Is Seidl's plan optimal for three particles with a Lorentzian repulsion?

On a continuous line, the unit cells from x = 0 to 6 have constant densities ρ = A 0.75, B 0.25, C 0.45, D 0.85, E 0.5, F 0.2. Pairs at distance d repel with w = 4/(d² + 4). V is the least mean repulsion of any plan, a joint distribution of the 3 positions with density ρ.

Bounds on V are rounded outwards (lower ones down, upper ones up), and percentages come from the printed numbers. Numbers after “at least” are rounded down, and those after “within” up.

With ∫xρ = 8.2 and ∫x²ρ = 30.400, the mean d² of a pair is at most (30.400 − 67.24/3) ≈ 7.987, which would need a fixed centre of mass. As w is falling and convex in d², V ≥ 1.001.

The running totals of ρ are 0.75, 1, 1.45, 2.3, 2.8, 3. Seidl's plan puts particles where they reach t, t + 1 and t + 2, for t uniform in (0, 1), moving linearly through
t | positions | repulsion, at the unrounded positions
0 | 0, 2, 3.65 | 1.327
0.3 | 0.4, 2.67, 4 | 1.366
0.45 | 0.6, 3, 4.3 | 1.339
0.75 | 1, 3.35, 4.9 | 1.253
0.8 | 1.2, 3.41, 5 | 1.280
1 | 2, 3.65, 6 | 1.215
Integrating over t gives V ≤ 1.305992. The plan would be optimal if w were convex in d, but w is concave below d ≈ 1.15. The tangent at d = 2 stays under w down to 0, and using it on that stretch makes w convex and gives V ≥ 1.289984. The two differ because neighbours come within 1.30.

A plan on cell centres becomes a continuous one, with the same distances, when all particles slide together across their cells. This one gives V ≤ 1.345:
probability | cells | d | repulsion, rounded
0.45 | ACE | 2, 4, 2 | 0.50000 + 0.20000 + 0.50000 = 1.20000
0.3 | ADD | 3, 3, 0 | 0.30769 + 0.30769 + 1.00000 = 1.61538
0.05 | BDE | 2, 3, 1 | 0.50000 + 0.30769 + 0.80000 = 1.60769
0.2 | BDF | 2, 4, 2 | 0.50000 + 0.20000 + 0.50000 = 1.20000

For a lower bound, take any plan and round each coordinate up or down at random, independently and without bias, to a mesh of spacing h. That adds a variance of h²/6 on average, so if w″ ≤ κ the repulsion rises by at most κh²/6 for each pair, or κh²/2 in all. Here w″ peaks at d² = 4, and κ = 0.125 suffices. Whatever the plan, each cell's weight goes equally to its ends, giving node occupations m. So for any potential u on the nodes, the rounded plan costs at least the mesh bound, Σmu + min(repulsion − Σu), minimized over all their configurations. For h = 1, with an optimal u rounded:
x = 0, 1, 2, 3, 4, 5, 6: m = 0.375, 0.5, 0.35, 0.65, 0.675, 0.35, 0.1; u = 0, 0.3, 0.708, 0.815, 0.8, 0.392, 0
Rounded down, Σmu is 1.6047 and the minimum is −0.308, with particles at 0, 2 and 4.

Finer meshes, with upper bounds from sliding plans across cells of side h (the best of which stands for V in gap/V), give
h | nodes | mesh bound | κh²/2, rounded up | V ≥ | V ≤ | gap/V | time
1 | 7 | 1.296 | 0.063 | 1.233 | 1.345 | 8.6% | 0.01 s
1/2 | 13 | 1.3043 | 0.0157 | 1.2886 | 1.3187 | 2.3% | 0.01 s
1/4 | 25 | 1.3048 | 0.0040 | 1.3008 | 1.3073 | 0.50% | 0.02 s
1/8 | 49 | 1.30462 | 0.00098 | 1.30364 | 1.30542 | 0.14% | 0.05 s
1/16 | 97 | 1.30457 | 0.00025 | 1.30432 | 1.30483 | 0.039% | 0.2 s
1/32 | 193 | 1.304613 | 0.000062 | 1.304551 | 1.304649 | 0.0075% | 0.8 s

In the finest mesh plan, particles can coincide, and the centre of mass has variance 0.26, against 0.29 in Seidl's. A particle's mean distance to its nearest neighbour, by its cell, is (uncertified)
cell | A | B | C | D | E | F
Seidl's plan | 2.27 | 2.00 | 1.43 | 1.54 | 1.41 | 1.97
mesh plan | 2.29 | 1.93 | 1.52 | 1.40 | 1.50 | 2.04

The best of these bounds are 1.304551 ≤ V ≤ 1.304649, so Seidl's plan is too high by at least 0.10%. Changing the range in w = s/(d² + s), and taking the better of the mesh h = 1/16 and the bounds from Seidl's plan:
s | V ≥ | V ≤ | Seidl's plan | which is
0.25 | 0.1674 | 0.1675 | 0.1675 | optimal, as the tangent at d = 0.5 leaves w unchanged at all its distances
1 | 0.5443 | 0.5444 | 0.5444 | optimal, as the tangent at d = 1 leaves w unchanged at all its distances
9 | 1.81690 | 1.81719 | 1.83153 | too high by at least 0.78%
36 | 2.5058 | 2.5060 | 2.5371 | too high by at least 1.2%